Lower bounds from smaller clusters, for K⁺ μ⁺ K⁻ μ⁻

Four point charges move in continuous three-dimensional space, with H = Σ pᵢ²/2mᵢ + Σᵢ<ⱼ qᵢqⱼ/rᵢⱼ and ħ = 1. Particles 1 to 4 are K⁺, K⁻, μ⁺, μ⁻, with charges +1, −1, +1, −1 and masses 4.672, 4.672, 1, 1 in muon masses, so that energies are in muonic hartree. Only Coulomb forces act, and nothing decays. E is the bottom of the spectrum, at zero total momentum. Labels such as 12 name groups of particles. Bound E by splitting H.

Bounds are rounded outwards (lower ones down, upper ones up), with each ν in the sums over pairs rounded down. Gaps, and percentages of them, come from the printed numbers.

If H is split into pieces, E is at least the sum of their ground energies. An attraction −g/r with kinetic energy νk²/2, where the momentum k is conjugate to the separation, has the ground energy −g²/(2ν). An isolated pair has ν = 1/mᵢ + 1/mⱼ:
attracting pairs | g | ν | energy alone
12 | 1 | 1/4.672 + 1/4.672 | −1.168
14, 23 | 1 | 1/4.672 + 1 | −0.4118
34 | 1 | 2 | −0.25

Drop the repulsions (13, 24) and divide each particle's kinetic energy equally among its attractions. Rounded down, the pairs get ν₁₂ = 0.2140; ν₁₄ = ν₂₃ = 0.6070; ν₃₄ = 1, so E ≥ −½[1/0.2140 + 2 × 1/0.6070 + 1/1] ≥ −4.4839. Better, particle 1 gives all to 12; 2 gives all to 12; 3 gives 0.67 to 23 and 0.33 to 34; 4 gives 0.67 to 14 and 0.33 to 34. Then ν₁₂ = 0.4280; ν₁₄ = ν₂₃ = 0.67; ν₃₄ = 0.66, and E ≥ −½[1/0.4280 + 2 × 1/0.67 + 1/0.66] ≥ −3.4184.

At zero total momentum p₁ can be eliminated, and any combination Σcₙpₙ with cⱼ − cᵢ = 1 (and c₁ = 0) is conjugate to the separation of i and j. A semidefinite program picks
k₁₂ = p₂ + 0.6p₃ + 0.4p₄, ν₁₂ = 0.41
k₁₄ = 0.09p₂ + 0.27p₃ + p₄, ν₁₄ = 0.863
k₂₃ = −0.09p₂ + 0.91p₃ + 0.18p₄, ν₂₃ = 0.863
k₃₄ = −0.03p₂ − 0.52p₃ + 0.48p₄, ν₃₄ = 1.058
To three decimals, Σνk² is 0.425p₂² + 1.211p₃² + 1.2p₄² + 0.426p₂·p₃ + 0.425p₂·p₄ + 0.417p₃·p₄, and twice the kinetic energy is 0.428p₂² + 1.214p₃² + 1.214p₄² + 0.428p₂·p₃ + 0.428p₂·p₄ + 0.428p₃·p₄. Unrounded, the latter minus the former is positive semidefinite. So E ≥ −½[1/0.41 + 2 × 1/0.863 + 1/1.058] ≥ −2.8509.

A triple can also keep part of a repulsion. Each takes a positive part of the kinetic form, which fixes its three ν (rounded here, with their shares of the isolated values; the rest of each is spent in triples that lack that pair). Its energy is at least inf (hφ)/φ for its Hamiltonian h and any φ > 0 (Barta). Here log φ is a polynomial of 255 terms in compactified distances, and Bernstein expansions verify the infimum. With optimized shares:
124 (and likewise 123): potential −0.5/r₁₂ − 0.81/r₁₄ + 0.8/r₂₄, with ν₁₂ = 0.2139 (50%), ν₁₄ = 0.5601 (46%), ν₂₄ = 0.1867 (15%). Its pair 14 alone would have −0.5857, and the triple is above −0.59079.
234 (and likewise 134): potential −0.19/r₂₃ − 0.5/r₃₄ + 0.2/r₂₄, with ν₂₃ = 0.4570 (38%), ν₃₄ = 0.9758 (49%), ν₂₄ = 0.1259 (10%). Its pair 34 alone would have −0.1281, and the triple is above −0.13078.
So E ≥ −2 × 0.59079 − 2 × 0.13078 ≥ −1.4432.

Alternatively, keep all six forces. At each distance R of its nuclei, a hydrogen molecule's electrons lie above the clamped curve W(R), which includes 1/R and is bounded below separately. Let −ε(s) be the resulting lower bound on the nuclear motion sk²/2 + W, so that ε(0) = 1.1746. Let 2 and 4 play the molecule's electrons, with an inverse mass of at least a = 0.214, and keep only the relative motion of 1 and 3, whose inverse masses, rounded down, add up to ν = 1.214. Scaling gives s = ν/a ≥ 5.6, and E ≥ −ε/a = −1.0118/0.214 ≥ −4.7281. Better, give a share θ of the whole potential to this molecule, with a = 0.214, and the rest to a second, of opposite charges, in which 1 and 3 play the electrons, with inverse mass b = 0.214. What is left lets the nuclei vibrate with s = (1.214 − 2b)/a ≥ 3.6 and (1.214 − 2a)/b ≥ 3.6. So E ≥ −1.0118θ²/a − 1.0118(1 − θ)²/b, whose maximum, near θ = 0.500, is at least −2.3641. The value ε = 1.0118 isn't set by the well, but is all that is proved about W beyond R = 170.

From above, the separately calculated fragments 12 + 34 give E ≤ −1.4180, which 200 correlated Gaussians don't improve. Relative to that energy:
pieces | E ≥ | gap | seconds
pairs, equal shares | −4.4839 | 216% | –
pairs, tuned shares | −3.4184 | 141% | –
pairs, mixed momenta | −2.8509 | 101% | 0.03
triples | −1.4432 | 1.8% | 44
one hydrogen molecule | −4.7281 | 233% | –
two hydrogen molecules | −2.3641 | 67% | –
Thus −1.4432 ≤ E ≤ −1.4180, from the row for triples. Triples close 98% of the gap that pairs leave.

The rest is uncertified. The triples' own trial energies add up to −1.4317, so up to about 46% of their gap comes from bounding them, and the rest from the splitting. With the repulsions dropped, the best triples would give about −2.78. The last column is the loss, relative to |E|, of the best splitting without that triple and its copies.
triple | loss without it
124 (×2) | 44%
234 (×2) | 5.1%